Magnetization steps of spins 3/2 on a strip of 4 edge-sharing triangles

All 6 sites have spin s = 3/2. H = Σ J Sᵢ·Sⱼ over 9 bonds:
J = 3 on 1–2, 2–3, 3–4, 4–5, 5–6
J = 2 on 1–3, 2–4, 3–5, 4–6
Bound the lowest energy E(S) of each total spin. With M the total Sᶻ, which M are provably the ground state's in H − hM?

Bounds on E(S) are rounded outwards (lower ones down, upper ones up), and the largest ε is rounded up. Gaps, steps and percentages come from the printed numbers.

The polarized state has E(9) = 5×6.75 + 4×4.5 = 51.75. A magnon Σ uᵢS⁻ᵢ lowers this by ε if εuᵢ = Σⱼ J sⱼ(uᵢ − uⱼ). Here Σⱼ J sⱼ is 7.5 on {1,6}, 12 on {2,5} and 15 on {3,4}, which leads to ε(ε² − 30ε + 837/4)(ε³ − 39ε² + (1755/4)ε − 4779/4) = 0. The largest ε is the top root of ε³ − 39ε² + (1755/4)ε − 4779/4, just under 20.2359. With each spin split into 2s spins 1/2, magnons are bosons whose hard cores and SᶻSᶻ repulsion (J > 0) only raise the energy, so E(9 − k) ≥ 51.75 − 20.2359k, and ε is the saturation field.

For S = 7, split H − 16M into solvable pieces, whose minima add up to a lower bound. S(A) sums the spins on the sites A, and a ⊗ b → c gives the sizes of two spins and of their sum. M′ is a piece's own M:
  1.5 S₁·S₂ − 4.5M′ is least at 3/2 ⊗ 3/2 → 2: 1.5×(−0.75) − 4.5×2 = −10.125; likewise S₅·S₆
  0.5 S₃·S(1,5) − 1.75M′ is least at 3/2 ⊗ 3 → 5/2: 0.5×(−3.5) − 1.75×(5/2) = −6.125; likewise S₄·S(2,6)
  0.75 S(1,2,3)² − 5.25M′ is least at spin 5/2: 0.75×8.75 − 5.25×(5/2) = −6.5625; likewise S(4,5,6)²
  0.75 S(2,3,4)² − 4.5M′ is least at spin 5/2: 0.75×8.75 − 4.5×(5/2) = −4.6875; likewise S(3,4,5)²
Bonds in several pieces get their full J: 2×1.5 = 3 on 1–2, 2–3, 3–4; 1.5 + 0.5 = 2 on 1–3, 2–4 (and bonds equivalent by symmetry). The pieces' fields total 5.25 + 4.5 + 1.75 = 11.5 on 1, 6; 5.25 + 2×4.5 + 1.75 = 16 on 2, 3, 4, 5. The field missing on single spins costs at most 2×4.5×(3/2) = 13.5. Subtract the squares' s(s+1) terms, 33.75. The sum is −2×10.125 − 2×6.125 − 2×6.5625 − 2×4.6875 − 13.5 − 33.75 = −102.25, so at M = S, E(S) ≥ −102.25 + 16S.

A moment bound minimizes ⟨H⟩ requiring only ⟨O†O⟩ ≥ 0 for spin polynomials O of a given degree (at degree 3, scalars and vectors on connected sites), and that S² acts as S(S+1) in the moments used. From degree 2 it also uses two facts about a sector's lowest state: ⟨[H, Sᵢ·Sⱼ×Sₖ]⟩ = 0, and ⟨[O, [H, O]]⟩ ≥ 0 for O = Σ c Sᵢ·Sⱼ. At S = 7 the sizes are 9 (<0.1 s), 75 (<0.1 s) and 309 (0.2 s) moments. Certified bounds on E(S), with the pieces retuned for each S:
S | multiplets | magnons ≥ | pieces ≥ | degree 1 ≥ | degree 2 ≥ | degree 3 ≥ | trial ≤
8 | 5 | 31.514 | 29.250 | 19.291 | 31.470 | 31.514 | 31.515
7 | 15 | 11.278 | 9.750 | 3.968 | 14.247 | 14.365 | 14.367
6 | 35 | −8.958 | −5.875 | −8.944 | 0.062 | 0.318 | 0.337
5 | 64 | −29.194 | −20.750 | −19.998 | −11.490 | −10.995 | −10.877
4 | 96 | −49.430 | −30.438 | −29.209 | −21.028 | −20.515 | −20.380
3 | 120 | −69.666 | −39.250 | −36.579 | −28.683 | −28.451 | −28.440
2 | 120 | −89.902 | −43.125 | −41.807 | −34.264 | −34.041 | −34.017
1 | 90 | −110.138 | −46.650 | −44.817 | −37.409 | −37.063 | −37.014
0 | 34 | −130.374 | −47.250 | −45.764 | −38.499 | −38.121 | −38.088
At S = 0 the degree 3 minimization didn't converge, so that bound holds but may be needlessly low.

Relative to the spectrum's width, about 51.75 + 38.088 = 89.838, the worst gaps to the trial energies are 103% for magnons (at S = 0), 12% for pieces (at S = 3), 14% for degree 1 (at S = 8), 0.72% for degree 2 (at S = 4) and 0.15% for degree 3 (at S = 4).

M = S is lowest wherever its trial energy − hS is below the lower bound − hS′ of every other spin S′. That proves these steps below saturation:
  M = 0 between h = 0 and −37.063 + 38.088 = 1.025
  M = 1 between h = −37.014 + 38.121 = 1.107 and −34.041 + 37.014 = 2.973
  M = 2 between h = −34.017 + 37.063 = 3.046 and −28.451 + 34.017 = 5.566
  M = 3 between h = −28.44 + 34.041 = 5.601 and −20.515 + 28.44 = 7.925
  M = 4 between h = −20.38 + 28.451 = 8.071 and −10.995 + 20.38 = 9.385
  M = 5 between h = −10.877 + 20.515 = 9.638 and 0.318 + 10.877 = 11.195
  M = 6 between h = 0.337 + 10.995 = 11.332 and 14.365 − 0.337 = 14.028
  M = 7 between h = 14.367 − 0.318 = 14.049 and 31.514 − 14.367 = 17.147
  M = 8 between h = 31.515 − 14.365 = 17.15 and 51.75 − 31.515 = 20.235
The widest of these, at 7/9 of the full M, spans 15% of the saturation field.